A particle in a polyomino of 16 squares

· A B C · ·
· D E F G H
I J K L M ·
N O P · · ·

A to P are unit squares. Bound the lowest eigenvalue λ of the continuum −∇² in the lettered region, with ψ = 0 on its walls. Which shared edges matter most to the lower bound?

Bounds are rounded outwards (lower ones down, upper ones up). Gaps and losses come from the printed bounds.

Enlarging the region lowers λ, so the enclosing 6×4 box gives λ ≥ π²(1/36 + 1/16) ≥ 0.8910. Rounding it into a disc of the same area 16 also lowers it (Faber–Krahn), so λ ≥ 2.4048²π/16 ≥ 1.135. Along a wall-to-wall chord of length ℓ, the kinetic energy is at least π²/ℓ² per unit probability. Summed over the axis-parallel chords through a point, 1/ℓ² is 1/25 + 1/16 = 41/400 in D, E, J and K; 1/25 + 1/9 = 34/225 in F and L; 1/16 + 1/9 = 25/144 in A, B, O and P; 1/9 + 1/9 = 2/9 in C; 1/25 + 1/4 = 29/100 in G, I and M; 1/9 + 1/4 = 13/36 in N; and no less in H. So λ ≥ 41π²/400 ≥ 1.011.

The inscribed 3×3 rectangle ABCDEFJKL gives λ ≤ 2π²/9 ≤ 2.194. A better trial state mixes the normalized ground states of four rectangles, each extended by zero: u₁ on ABCDEFJKL (3×3, level 2.194), u₂ on ABDEJKOP (2×4, level 3.085), u₃ on DEFGJKLM (4×2, level 3.085) and u₄ on IJKNOP (3×2, level 3.565). Where they overlap, (∫uᵢuⱼ, ∫∇uᵢ·∇uⱼ) is (0.722, 1.24) for u₁u₂ and u₁u₃; (0.113, −0.384) for u₁u₄; (0.509, 0.629) for u₂u₃; (0.486, 0.834) for u₂u₄; (0.140, −0.385) for u₃u₄. These are rounded to the safe side, and ψ = 10u₁ + 2u₂ + 4u₃ + 5u₄ has ∫ψ² ≥ 266.404 and ∫|∇ψ|² ≤ 491.969, so λ ≤ 1.847.

Hersch's method gives each shared edge its own number p, and adds p∫ψ² over that edge to the energy on one side and −p∫ψ² on the other, which changes nothing in total. Each square then separates into intervals with these Robin coefficients at their ends (∞ at walls), and λ is at least the lowest square's level. The table gives each interval's two coefficients and its ground state, with rounded constants and coordinates measured within the square, and adds up the exact levels, each rounded down.

square | x ends: ground state | y ends: ground state | level ≥
A | (∞, −0.69): sin(0.935x) | (−0.77, ∞): sin(0.812(1−y)) | 0.874 + 0.659 = 1.533
B | (0.69, 0.32): cos(0.952x − 0.63) | (−0.78, ∞): sin(0.795(1−y)) | 0.905 + 0.631 = 1.536
C | (−0.32, ∞): sin(1.34(1−x)) | (−1.08, ∞): sinh(0.494(1−y)) | 1.783 − 0.244 = 1.539
D | (∞, −0.5): sin(1.17x) | (−0.32, 0.77): sin(0.420(1−y) + 0.50) | 1.358 + 0.176 = 1.534
E | (0.5, 0.33): cos(0.878x − 0.52) | (0.13, 0.78): cos(0.875y − 0.15) | 0.770 + 0.766 = 1.536
F | (−0.33, 1.45): sin(0.680(1−x) + 0.44) | (0.25, 1.08): cos(1.04y − 0.24) | 0.463 + 1.081 = 1.544
G | (−1.45, 2.9): sinh(1.39(1−x) + 0.52) | (0.56, ∞): sin(1.86(1−y)) | −1.926 + 3.470 = 1.544
H | (−2.9, ∞): sinh(2.88(1−x)) | (∞, ∞): sin(πy) | −8.306 + 9.869 = 1.563
I | (∞, −1.59): sinh(1.41x) | (0.6, ∞): sin(1.88(1−y)) | −1.993 + 3.533 = 1.540
J | (1.59, −0.24): sin(0.811x + 0.47) | (0.65, 0.32): cos(0.936y − 0.61) | 0.658 + 0.876 = 1.534
K | (0.24, 0.69): cos(0.908x − 0.26) | (1.33, −0.13): sin(0.850y + 0.57) | 0.824 + 0.722 = 1.546
L | (−0.69, 0.88): sinh(0.627(1−x) + 0.89) | (∞, −0.25): sin(1.39y) | −0.393 + 1.941 = 1.548
M | (−0.88, ∞): sin(0.593(1−x)) | (∞, −0.56): sin(1.10y) | 0.351 + 1.209 = 1.560
N | (∞, −0.85): sin(0.661x) | (∞, −0.6): sin(1.05y) | 0.436 + 1.108 = 1.544
O | (0.85, −0.07): cos(0.753x − 0.85) | (∞, −0.65): sin(0.990y) | 0.567 + 0.979 = 1.546
P | (0.07, ∞): sin(1.61(1−x)) | (∞, −1.33): sinh(1.03y) | 2.605 − 1.058 = 1.547

Hence λ ≥ 1.533, set by A. Subdividing tightens this. Each row below uses the optimal p on its grid for the lower bound, and Rayleigh–Ritz with piecewise biquadratic functions for the upper one. Graded parts grow as 1:3:5:… from both ends.

parts per side | numbers p | functions | lower | upper | gap/upper | time
1 | 22 | 45 | 1.541 | 1.671 | 7.8% | 9 ms
2 equal | 108 | 217 | 1.592 | 1.658 | 4.0% | 20 ms
4 equal | 472 | 945 | 1.622 | 1.653 | 1.9% | 50 ms
8 equal | 1968 | 3937 | 1.637 | 1.651 | 0.85% | 0.2 s
8 graded | 1968 | 3937 | 1.6423 | 1.6495 | 0.44% | 0.3 s
16 graded | 8032 | 16065 | 1.6472 | 1.6493 | 0.13% | 0.9 s

The certificate's 1.533 closes 77% of the gap between Faber–Krahn's 1.135 and the upper bound 1.6493.

The undivided squares give 1.541 with optimal p. Here one edge at a time is held at p = 0, a plain Neumann cut, and the others are re-optimized.

edge | size of its best p | λ ≥ | loss
K–P | 1.33 | 1.381 | 0.160
I–J | 1.59 | 1.411 | 0.130
F–G | 1.45 | 1.417 | 0.124
B–E | 0.77 | 1.424 | 0.117
C–F | 1.09 | 1.430 | 0.111
K–L | 0.69 | 1.456 | 0.085
D–E | 0.49 | 1.473 | 0.068
J–O | 0.65 | 1.492 | 0.049
E–F | 0.34 | 1.501 | 0.040
A–D | 0.78 | 1.513 | 0.028
L–M | 0.89 | 1.517 | 0.024
A–B | 0.68 | 1.520 | 0.021
D–J | 0.33 | 1.522 | 0.019
J–K | 0.24 | 1.524 | 0.017

No other edge costs more than the last row. The largest p, 2.90 at G–H, isn't the most needed: its two squares hold 1.3% of the best trial state, and those of K–P hold 20%.